Weighted clusters for the spin-1/2 ring-exchange model on a 3/8-depleted body-centred cubic lattice, J = (1, 0.3), K = 0.5

Spins 1/2 sit on an infinite body-centred cubic lattice with 3/8 of its sites removed. Its 3D cell has five sites (A, B1, B2, C1, C2), and B1(0,0,−1) is B1 shifted by (0,0,−1) cells. Each cell's eight bonds form two symmetry classes:
class 1, J₁ = 1: A–B1, A–B1(0,0,−1), A–B2, A–B2(0,−1,0) (making sheets)
class 2, J₂ = 0.3: A–C1, A–C1(1,0,0), A–C2, A–C2(1,0,0) (making one-dimensional strands)
H = Σ J Sᵢ·Sⱼ + K Σ R counts each bond once, with K = 0.5 and ħ = 1. Each cell has a term R on the ring A–C1(1,0,0)–A(1,0,0)–C2(1,0,0). It is the cyclic permutation of the four spins plus its inverse. Bound the ground-state energy per site, e.

Bounds are rounded outwards (lower ones down, upper ones up). Gaps and percentages come from the printed numbers.

Let c₁, c₂ be the means of ⟨S·S⟩ over each class and r that of ⟨R⟩ over the rings. Then e = 0.8 c₁ + 0.24 c₂ + 0.1 r. One bond has S·S = −3/4, 1/4 at total spin 0, 1, with levels −0.75, 0.25 in class 1; −0.225, 0.075 in class 2. R lies between −2 and 2. Term by term, e ≥ −(4/5) × 0.75 − (4/5) × 0.225 − (1/5) × 1 = −0.9800.

Any state bounds e from above. These repeat a unit along the given cell vectors, perhaps with commuting or disjoint gates on top, so that interval arithmetic can evaluate them on the infinite lattice.
optimized unit | repeated by | e ≤
five unentangled spins | (1,0,0) (0,1,0) (0,0,1) | −0.26 + 10⁻⁶
one 15-site cluster | (1,0,0) (0,1,2) (0,1,−1) | −0.3099
one 15-site cluster joined by three 4-site gates | (1,0,0) (0,1,2) (0,1,−1) | −0.3407

For Anderson's cluster bound, spread one cell's total couplings, 4 for c₁, 1.2 for c₂ and 0.5 for r, over the matching terms in a cluster, to make an operator W. Averaged over its symmetry copies, ⟨W⟩ = 5e in the ground state, so e ≥ λ/5 for its lowest eigenvalue λ. The weights can be tuned, and other terms added with weights that cancel over equivalent places, since neither changes that average. These are six of 46 clusters tried with tuned weights, each the best trade-off of bound and simplicity in its size range, except IV, picked as a weaker contrast:
I, C1 with its two neighbours and four further sites: C1, A(−1,0,0), A, C2, C1(−1,0,0), B2(−1,0,0), B1(−1,0,−1)
II, a class-2 bond with seven of its eight neighbours: A, C1, C2, A(−1,0,0), C1(1,0,0), B2, B1(0,0,−1), B1, B2(0,−1,0)
III, A with its eight neighbours and two further sites: A, C1, C2, C1(1,0,0), C2(1,0,0), A(1,0,0), A(−1,0,0), B1, B2, B1(0,0,−1), B2(0,−1,0)
IV, a class-2 square with eight of its twelve neighbours: A, C1, A(−1,0,0), C2, B1, B2, B1(−1,0,0), B1(0,0,−1), B2(−1,0,0), B2(0,−1,0), B1(−1,0,−1), B2(−1,−1,0)
V, A with its eight neighbours and four further sites: A, B1(0,0,−1), C1, C1(1,0,0), B1, C2, C2(1,0,0), B2(0,−1,0), B2, A(0,−1,0), A(0,0,−1), A(1,0,0), A(−1,0,0)
VI, a class-2 bond with its eight neighbours and five further sites: A, C1, C2, A(−1,0,0), C1(1,0,0), C2(1,0,0), B2, B1(0,0,−1), A(1,0,0), B1, B2(0,−1,0), B2(−1,0,0), B1(−1,0,−1), B1(−1,0,0), B2(−1,−1,0)

The table has certified lower bounds on e, with the number of free weights in brackets. The gap is from a row's best bound to the best trial state's energy, relative to 0.3657, that state's depth below the infinite-temperature energy 0.025.
cluster | sites | bonds by class | equal weights | tuned weights | added pair terms | added four-site terms | gap | seconds
I | 7 | 2+5 | −0.5869 | −0.4965 (4) | −0.4851 (5) | −0.4843 (9) | 39% | 0.1
II | 9 | 4+5 | −0.4995 | −0.4347 (5) | −0.4137 (11) | −0.4107 (87) | 19% | 0.6
III | 11 | 4+8 | −0.4908 | −0.3926 (1) | none free | none free | 14% | 0.4
IV | 12 | 8+4 | −0.4246 | none free | none free | none free | 23% | 0.1
V | 13 | 6+8 | −0.5474 | −0.3923 (3) | −0.3923 (7) | not run | 14% | 0.9
VI | 15 | 8+8 | −0.4431 | −0.3904 (5) | −0.3903 (17) | not run | 14% | 14
On VI, tuned weights close 51% of the gap from −0.4431 and added pair terms 0.098%. The 11 sites of III beat the 12 of IV by 0.032.

Number the sites of III from 1 to 11. Each row's terms share its weight evenly.
for | terms | equal weight | mean in a ground state of that W | tuned weight
c₁ | 1–8, 1–9, 1–10, 1–11 | 4 | −0.361 | 4
c₂ | 1–2, 1–3, 1–4, 1–5 | 0.6 | 0.091 | 1.554
c₂ | 2–7, 3–7, 4–6, 5–6 | 0.6 | −0.480 | −0.354
r | 1–4–6–5, 7–2–1–3 | 0.5 | −1.550 | 0.5
Equal weights let c₂ be −0.480 on 2–7 but 0.091 on the equivalent 1–2. Tuning gives these two terms the weights −0.089 and 0.39, and both means become −0.092 in a mixture of the tuned W's lowest states. For total Sᶻ = 3/2, 5/2, 7/2, 9/2, 11/2, W's lowest levels are −1.9628, −1.9628, −1.9628, −1.9626, 2.3000, and no other sector goes below the least of them. With these rounded weights, interval Cholesky factorization proves W ≥ −1.9628, so e ≥ −0.3926.

The best lower bound is the table's entry for VI with added pair terms, whose certificate isn't printed. So −0.3903 ≤ e ≤ −0.3407, which is 0.0807 to 0.1303 below the unentangled state's −0.26. Diagonalizing 20 sites with periods (1,1,−1) (1,−1,1) (0,1,1) gives an uncertified −0.3757.
uncertified mean | optimum of cluster VI | best trial state | difference × coefficient in e
c₁ | −0.3610 | −0.3345 | 0.0212
c₂ | 0.0000 | −0.2224 | −0.0534
r | −1.0141 | −0.1981 | 0.0816
The last column adds up to 0.0494, which differs from cluster VI's gap of 0.0496 owing to rounding.

Retuning cluster V, without added terms, at other values of K gives these bounds, beside its uncertified means:
K | e ≥ | c₁ | c₂ | r
−0.1 | −0.3463 | −0.36 | −0.22 | 0.15
0.1 | −0.3459 | −0.36 | −0.23 | −0.14
0.3 | −0.3571 | −0.35 | −0.22 | −0.42
0.7 | −0.4362 | −0.31 | −0.11 | −1.15
0.9 | −0.4837 | −0.29 | −0.12 | −1.22
1.3 | −0.5860 | −0.26 | −0.14 | −1.32
Used as a trial state at another K, the original ground state has energy e + (0.2 r)(K − 0.5), which can't be below that row's bound. Since e ≤ −0.3407, K = 1.3 gives r ≥ (−0.5860 + 0.3407)/0.16 ≥ −1.534 and K = −0.1 gives r ≤ (−0.3463 + 0.3407)/(−0.12) ≤ 0.047.